Handy–Bessis bounds for the double well x⁸ + 5x⁶ + 0.5x⁴ − 4x²

A particle on the whole line has H = ½p² + V, with V = x⁸ + 5x⁶ + 0.5x⁴ − 4x² and ħ = m = 1. V has local minima of −1.20 at x ≈ ±0.677; a local maximum of 0 at x = 0. Bound the lowest level, E₀.

Bounds, including derived ones, are rounded outwards (lower ones down, upper ones up). Widths come from the printed numbers.

The lowest state has no node, so μₜ = ∫xᵗψ dx are the moments of a positive measure. For a test function h, (H − E)h = R with
  R = −0.5h″ + (x⁸ + 5x⁶ + 0.5x⁴ − 4x² − E)h.
At E = E₀, ∫Rψ dx = 0. Taking h = xᵗ for even t gives
  μₜ₊₈ + 5μₜ₊₆ + 0.5μₜ₊₄ − 4μₜ₊₂ − Eμₜ − 0.5t(t − 1)μₜ₋₂ = 0
With μ₀ = 1, in terms of E, μ₂, μ₄ and μ₆,
  μ₈ = E + 4μ₂ − 0.5μ₄ − 5μ₆
  μ₁₀ = 1 − 5E − 20μ₂ + Eμ₂ + 6.5μ₄ + 24.5μ₆
  μ₁₂ = −5 + 24.5E + 104μ₂ − 5Eμ₂ − 32.25μ₄ + Eμ₄ − 116μ₆
  μ₁₄ = 24.5 − 116E − 494μ₂ + 24.5Eμ₂ + 171μ₄ − 5Eμ₄ + 547.75μ₆ + Eμ₆
  μ₁₆ = −116 + 547.75E + E² + 2338μ₂ − 112Eμ₂ − 812.875μ₄ + 24Eμ₄ − 2554.75μ₆ − 10Eμ₆

Their Hankel matrix must be positive. For instance,
  μ₄μ₈ − μ₆² = Eμ₄ + 4μ₂μ₄ − 0.5μ₄² − 5μ₄μ₆ − μ₆² ≥ 0
  μ₆μ₁₀ − μ₈² = −E² − 8Eμ₂ + Eμ₄ + μ₆ + 5Eμ₆ − 16μ₂² + 4μ₂μ₄ + 20μ₂μ₆ + Eμ₂μ₆ − 0.25μ₄² + 1.5μ₄μ₆ − 0.5μ₆² ≥ 0
Where that fails, some h has R > 0, which the integral above forbids at E₀. At E = 0,
  h = x⁶ − 2.4x⁴ − 0.5x² + 3.7
  h″ = 30x⁴ − 28.8x² − 1
  R = x¹⁴ + 2.6x¹² − 12x¹⁰ − 4x⁸ + 27.85x⁶ − 11.15x⁴ − 0.4x² + 0.5
R is positive, with minimum 0.064 at x ≈ ±0.569. As h > 0 too, the local energy E + R/h exceeds E, and E₀ > 0 (Barta).
At E = 1.4,
  h = x⁶ − 10x⁴ + 40x² − 30
  h″ = 30x⁴ − 120x² + 80
  R = x¹⁴ − 5x¹² − 9.5x¹⁰ + 161x⁸ − 91.4x⁶ − 176x⁴ + 124x² + 2
R is positive, with minimum 2.0 at x = 0. Here h changes sign at x ≈ ±0.978. Kept only where h < 0, so that hR < 0, the test function is a trial state of energy below E, so E₀ < 1.4.
The table has the best bounds found as more moments are used, each with an exactly checked h. Diagonalization guides the search for E. The interval's width is relative to the first excitation energy, E₁ − E₀ ≈ 2.16.

moments up to | largest parity block | E₀ | width | seconds
x⁸ | 3 | ≥ −1.3 | — | 0.01
x¹⁰ | 3 | ≥ −1.3 | — | 0.02
x¹² | 4 | ≥ −0.8 | — | 0.02
x¹⁴ | 4 | [0.11, 1.1] | 0.46 | 0.03
x¹⁶ | 5 | [0.11, 0.43] | 0.15 | 0.04
x²⁰ | 6 | [0.324, 0.42] | 0.044 | 0.05
x²⁴ | 7 | [0.328, 0.3430] | 0.0069 | 0.06
x²⁸ | 8 | [0.3376, 0.3392] | 7.4×10⁻⁴ | 0.04
x³² | 9 | [0.338293, 0.33854] | 1.1×10⁻⁴ | 0.06
x⁴⁰ | 11 | [0.3383378, 0.3383438] | 2.8×10⁻⁶ | 0.09

Any positive factor may multiply both the measure and the test function, which changes the recursion. With moments up to x¹⁶, and factors scaled to the diagonalized state's size:

factor | E₀ | width
exp(−0.5x²) | [0.20, 0.52] | 0.15
exp(−x²) | [0.28, 0.58] | 0.14
exp(−3x²) | [0.17, 0.375] | 0.095
exp(−0.5x⁴) | [0.326, 0.373] | 0.022
exp(−x⁴) | [0.3335, 0.355] | 0.010
exp(−3x⁴) | ≤ 0.80 | —

With the factor exp(−x⁴),
  R = −0.5h″ + 4x³h′ + (x⁸ − 3x⁶ + 0.5x⁴ + 2x² − E)h
  μₜ₊₈ − 3μₜ₊₆ + 0.5μₜ₊₄ + 2(2t + 1)μₜ₊₂ − Eμₜ − 0.5t(t − 1)μₜ₋₂ = 0
At E = 0.331,
  h = x⁸ − 5x⁶ + 12.4x⁴ − 12.5x² + 37.7
  h′ = 8x⁷ − 30x⁵ + 49.6x³ − 25x
  h″ = 56x⁶ − 150x⁴ + 148.8x² − 25
  R = x¹⁶ − 8x¹⁴ + 27.9x¹² − 18.2x¹⁰ − 48.931x⁸ + 77.505x⁶ − 35.2544x⁴ + 5.1375x² + 0.0213
R is positive, with minimum 0.021 at x = 0. Also h > 0, so E₀ > 0.331.
At E = 0.36,
  h = x⁶ − 3.4x⁴ + 3.8x² − 11
  h′ = 6x⁵ − 13.6x³ + 7.6x
  h″ = 30x⁴ − 40.8x² + 7.6
  R = x¹⁴ − 6.4x¹² + 14.5x¹⁰ + 1.9x⁸ − 26.66x⁶ + 18.724x⁴ − 2.968x² + 0.16
R is positive, with minimum 0.024 at x ≈ ±0.317. Here h changes sign at x ≈ ±1.81, so E₀ < 0.36.

moments up to | E₀ with this factor | width | seconds
x⁸ | ≥ −2.1 | — | 0.02
x¹⁰ | [−0.09, 0.66] | 0.35 | 0.02
x¹² | [0.27, 0.66] | 0.18 | 0.02
x¹⁴ | [0.27, 0.355] | 0.039 | 0.02
x¹⁶ | [0.3335, 0.355] | 0.010 | 0.02
x²⁰ | [0.33806, 0.3395] | 6.7×10⁻⁴ | 0.03
x²⁴ | [0.338321, 0.33842] | 4.6×10⁻⁵ | 0.04
x²⁸ | [0.3383384, 0.3383441] | 2.6×10⁻⁶ | 0.04
x³² | [0.33833949, 0.33833986] | 1.7×10⁻⁷ | 0.05

E₀ is concave in the coefficient of x⁸ in V, with slope ⟨x⁸⟩. The same method gives E₀ ≥ 0.3241764 at 0.8 and E₀ ≥ 0.3518412 at 1.2. The chords to E₀ ≤ 0.33833986 at 1 put ⟨x⁸⟩ in [0.0675, 0.0709], and diagonalization gives 0.0691.

Let E* be the lowest level for odd states. With test functions x exp(−x⁴) h,
  R = −0.5h″ + (4x³ − x⁻¹)h′ + (x⁸ − 3x⁶ + 0.5x⁴ + 6x² − E)h
  μₜ₊₈ − 3μₜ₊₆ + 0.5μₜ₊₄ + 2(2t + 3)μₜ₊₂ − Eμₜ − 0.5t(t + 1)μₜ₋₂ = 0
  μ₈ = E − 6μ₂ − 0.5μ₄ + 3μ₆
  μ₁₀ = 3 + 3E − 18μ₂ + Eμ₂ − 15.5μ₄ + 8.5μ₆
  μ₁₂ = 9 + 8.5E − 41μ₂ + 3Eμ₂ − 46.25μ₄ + Eμ₄ + 2μ₆
At E = 2.44,
  h = x⁸ − 4x⁶ + 7.6x⁴ − 8.55x² + 10.46
  h′ = 8x⁷ − 24x⁵ + 30.4x³ − 17.1x
  h″ = 56x⁶ − 120x⁴ + 91.2x² − 17.1
  R = x¹⁶ − 7x¹⁴ + 20.1x¹² + 4.65x¹⁰ − 82.53x⁸ + 105.305x⁶ − 49.014x⁴ + 7.622x² + 0.1276
R is positive, with minimum 0.071 at x ≈ ±0.660. Also h > 0, so E* > 2.44.
At E = 2.6,
  h = x⁶ − 3.6x⁴ + 5.6x² − 7.8
  h′ = 6x⁵ − 14.4x³ + 11.2x
  h″ = 30x⁴ − 43.2x² + 11.2
  R = x¹⁴ − 6.6x¹² + 16.9x¹⁰ + 3.6x⁸ − 55.6x⁶ + 62.86x⁴ − 25.36x² + 3.48
R is positive, with minimum 0.052 at x ≈ ±0.595. Here h changes sign at x ≈ ±1.61, so E* < 2.6.
Moments up to x³² put E* in [2.4967711, 2.4967756], and E* − E₀ in [2.15843124, 2.15843611].